Free energy of a mixed-spin Heisenberg cluster of seven sites

Quantum spins a, b, c of size 1 and d, e, f, g of size 1/2 have H = ΣJ S·S′ = a·b + a·c + a·f + a·g + b·c + b·e + b·f + c·d + c·g + d·e. With ħ and Boltzmann's constant 1, bound F = −T ln Z at T = 2.

Bounds are rounded outwards (lower ones down, upper ones up), and the gaps between them come from the printed numbers.

There are 3³ × 2⁴ = 432 states. With X = S(S + 1) = 2 and 3/4, the means mₙ of Hⁿ over them are m₁ = 0, m₂ = ΣJ²XX′/3 = (3×2² + 6×(3/4)×2 + (3/4)²)/3 = 115/16 and, with three triangles, abc, abf and acg, m₃ = (2/3)ΣΠ(JX) − ΣJ³XX′/6 = (2/3)(8 + 2×3) − (345/16)/6 = 551/96. Exact integer traces give the next ones as 101471/768, 551065/2304, 13937159/4096, 664738487/73728.

Adding angular momenta, (a·b + a·f + b·f) ≥ −2, (a·c + a·g + c·g) ≥ −2, c·(b + d) ≥ −5/2 and e·(b + d) ≥ −5/4, so H ≥ −31/4. Parallel spins give the ceiling 25/4.

Z/432 is the mean over the spectrum of φ(x) = exp(−(1/2)x), whose derivatives alternate in sign. A Gauss, Radau or Lobatto rule replaces the spectrum by a few weighted nodes with the same first K moments. It fixes none, one or both of those two ends as nodes, and the others are the roots of an orthogonal polynomial. By Hermite's remainder it overestimates Z if it has a node at −31/4, and otherwise underestimates it.
K = 2: Radau gives (115/1076) φ(−31/4) + (961/1076) φ(115/124) ≈ 5.150 + 0.562, so F ≥ −15.622.
   Radau gives (125/148) φ(−23/20) + (23/148) φ(25/4) ≈ 1.501 + 0.007, so F ≤ −12.958.
K = 3: Lobatto gives 0.045526 φ(−31/4) + 0.84394 φ(−0.4005) + 0.11053 φ(25/4) ≈ 2.194 + 1.031 + 0.005, so F ≥ −14.482.
   Gauss, from the roots of 5520x² − 4408x − 39675, gives 0.5737 φ(−2.311) + 0.4263 φ(3.110) ≈ 1.822 + 0.090, so F ≤ −13.433.
K = 4: Radau, from the roots of 978096x² − 2135976x − 5773489, gives 0.01807 φ(−31/4) + 0.6659 φ(−1.572) + 0.3160 φ(3.756) ≈ 0.871 + 1.461 + 0.048, so F ≥ −13.872.
   Radau, from the roots of 445200x² + 737160x − 1943299, gives 0.38314 φ(−3.0752) + 0.554198 φ(1.41942) + 0.06266 φ(25/4) ≈ 1.7829 + 0.2725 + 0.0028, so F ≤ −13.580.
K = 5: Lobatto, from the roots of x² + 0.3799x − 4.876, gives 0.008172 φ(−31/4) + 0.48824 φ(−2.4063) + 0.4520 φ(2.026) + 0.05155 φ(25/4) ≈ 0.3937 + 1.6261 + 0.1641 + 0.0023, so F ≥ −13.702.
   Gauss, from the roots of x³ − 1.218x² − 17.41x + 3.014, gives 0.2443 φ(−3.703) + 0.5864 φ(0.1714) + 0.1693 φ(4.750) ≈ 1.556 + 0.538 + 0.016, so F ≤ −13.630.
K = 6: Radau, from the roots of x³ − 2.8271x² − 13.896x + 12.513, gives 0.004014 φ(−31/4) + 0.34492 φ(−3.0571) + 0.5198 φ(0.8060) + 0.1313 φ(5.078) ≈ 0.1934 + 1.5906 + 0.3474 + 0.0104, so F ≥ −13.661.
   Radau, from the roots of x³ + 2.01547x² − 12.0560x − 11.0995, gives 0.14916 φ(−4.2411) + 0.5366 φ(−0.8507) + 0.2756 φ(3.076) + 0.03860 φ(25/4) ≈ 1.243 + 0.821 + 0.059 + 0.002, so F ≤ −13.644.

Twenty traces took 0.05 s. Gaps are relative to −T ln 432 − F, which is 1.51 at the last row's midpoint.
K | F ≥ | F ≤ | gap
6 | −13.661 | −13.644 | 1.1%
7 | −13.6506 | −13.6477 | 0.19%
8 | −13.64905 | −13.64853 | 0.034%
9 | −13.648693 | −13.648624 | 0.0046%
10 | −13.648658 | −13.648647 | 0.00073%
11 | −13.6486501 | −13.6486489 | 7.9×10⁻⁵%
For the lower bound at K = 6, the bond-by-bond floor −51/4 gives −13.690, and the floor −6.23 from a certified diagonalization gives −13.655.

The susceptibility has χT = tr M²e^(−H/T)/Z, with M = ΣSᶻ. The same rules bound that trace, on the spectrum weighted by M², and it is divided by the opposite bound on Z. The mean of M² over all states is ΣX/3 = 3, that of M²H is (2/9)ΣJXX′ = 115/24, and higher powers of H give 268/9, 133019/1152, 1625773/2304, 194308615/55296. With K = 12:
T | F ≥ | F ≤ | χT ≥ | χT ≤
8 | −48.981 | −48.980 | 2.465 | 2.466
4 | −25.103 | −25.102 | 2.051 | 2.052
2 | −13.649 | −13.648 | 1.493 | 1.494
1 | −8.599 | −8.598 | 0.919 | 0.920
1/2 | −6.80 | −6.75 | 0.42 | 0.54